A pseudospin-9/2 Bose gas with collision energies 5, 0, 0, 8, 1: bounds for all particle numbers

N bosons share the 10 states of a pseudospin f = 9/2, such as the lowest Landau level of a sphere with 9 vortices. With n_F the number of pairs of total spin F = 1, 3, 5, 7, 9,
H = 5 n₁ + 8 n₇ + n₉.
Bound the ground-state energy E_N for every N, and the energy per pair e = lim 2E_N/N².

Bounds are rounded outwards (lower ones down, upper ones up). Gaps and percentages come from the printed numbers.

The energy per pair is linear in the fractions x_F of pairs with each F, and any condensate bounds it from above. In one Zeeman state the x_F are squared Clebsch–Gordan coefficients, and the energies are about 1 for |9/2⟩, 4.294 for |7/2⟩, 2.451 for |5/2⟩, 2.039 for |3/2⟩ and 2.656 for |1/2⟩. The lowest has x = (0, 0, 0, 0, 1). Among all superpositions of two Zeeman states, the following have the two lowest interior minima. The state √p |9/2⟩ + √(1 − p) |−7/2⟩ has p² + (73/17) (1 − p)² + (3998/2431) p(1 − p), which is at most 0.992 at p = 0.951. The state √p |9/2⟩ + √(1 − p) |−5/2⟩ has p² + (2708/1105) (1 − p)² + (4547/2431) p(1 − p), which is at most 0.998 at p = 0.959. Varying all 10 amplitudes gives e ≤ 0.992, with x ≈ (0.010, 0.051, 0.029, 0.004, 0.906).

For k = 1, …, 9, the rank-k multipole's square, N + 2 Σ R_k(F) n_F with the 6j symbol R_k(F) = 10{9/2 9/2 F; 9/2 9/2 k}, isn't negative. So G_k = Σ R_k(F) x_F ≥ −1/(N − 1), which tends to 0. Minimizing over the x_F under such conditions bounds e from below. Start from e ≥ 0 at x₃ = 1, and each time impose the violated one that gains most. Bounds come from the unrounded minima.
1. G₁ = (−95 x₁ − 75 x₃ − 39 x₅ + 13 x₇ + 81 x₉)/99 is −25/33 there. Imposing G₁ ≥ 0 gives e ≥ 0.325, at x₅ = 27/40 and x₉ = 13/40. In its place, G₄ (which was −0.40) would give 0.136, G₆ (which was −0.19) would give no gain and G₇ (which was −0.26) would give no gain.
2. G₅ = (−338 x₁ + 387 x₃ − 339 x₅ + 376 x₇ + 36 x₉)/858 is −0.253 there. Imposing G₅ ≥ 0 gives e ≥ 0.402, at x₃ ≈ 0.2589, x₅ ≈ 0.3384 and x₉ ≈ 0.4027. In its place, G₂ (which was −0.017) would give 0.330.
3. G₄ = (1534 x₁ − 1041 x₃ − 51 x₅ + 664 x₇ + 324 x₉)/2574 is −0.0607 there. Imposing G₄ ≥ 0 gives e ≥ 0.579, at x₃ ≈ 0.168, x₅ ≈ 0.253 and x₉ ≈ 0.579. In its place, G₆ (which was −0.0030) would give 0.453.
All 9 now hold. As Σ x_F = 1,
5 x₁ + 8 x₇ + x₉ = 941/1625 + (33/25) G₅ + (363/125) G₄ + (626/195) x₁ + (457/75) x₇,
so for every N, (941/1625) N(N − 1) − (528/125) N ≤ 2E_N ≤ 0.992 N(N − 1).

Unrounded, the best condensate has, for k ≤ 8, G₁ ≈ 0.68, G₂ ≈ 0.51, G₃ ≈ 0.27, G₄ ≈ 0.10, G₅ ≈ 0.048, G₆ ≈ 0.0063, G₇ ≈ 0.0027, G₈ ≈ 0.027. With its energy rounded up to 0.992, the excess of 0.413 over 0.579 comes from the certificate's terms (multiplier times value in the unrounded state), led by (363/125)·0.100 for G₄ (70%), (33/25)·0.0476 for G₅ (15%), (626/195)·0.0101 for x₁ (8%) and (457/75)·0.00432 for x₇ (6%). The other 1% is rounding.

Any q of the bosons have at least the q-particle ground energy, so that energy per pair also bounds e. It can be taken for the plain H, or after subtracting the best multiples of the G_k.
q | levels | e ≥, plain | e ≥, with G_k | gap | time
2 | 5 | 0.000 | 0.579 | 23% | <1 ms
3 | 15 | 0.000 | 0.581 | 23% | 0.1 s
4 | 43 | 0.377 | 0.646 | 19% | 0.2 s
6 | 227 | 0.724 | 0.762 | 13% | 0.3 s
8 | 910 | 0.813 | 0.814 | 9.8% | 1 s
Gaps are shares of 14/5 − 0.992, the gain over the mean pair energy. So 0.814 ≤ e ≤ 0.992, with the lower bound from the row q = 8, whose own certificate isn't printed. With the energy capped at that upper bound, the linear program proves that the optimal condensate has x₁ ≤ 0.110 and a spin per boson, √(24.75 G₁), of at most 4.48.

At finite N, the bounds on E_N are:
N | ≥ (same certificate) | ≥ (linear program at this N) | ≤ (diagonalization) | ≤ (condensate)
5 | −4.8 | 1.4 | 6.2 | 10.0
6 | −4.0 | 2.9 | 10.9 | 14.9
8 | −0.7 | 7.1 | 22.8 | 27.8
9 | 1.8 | 9.9 | 30.5 | 35.8
12 | 12.8 | 20.4 | 59.1 | 65.5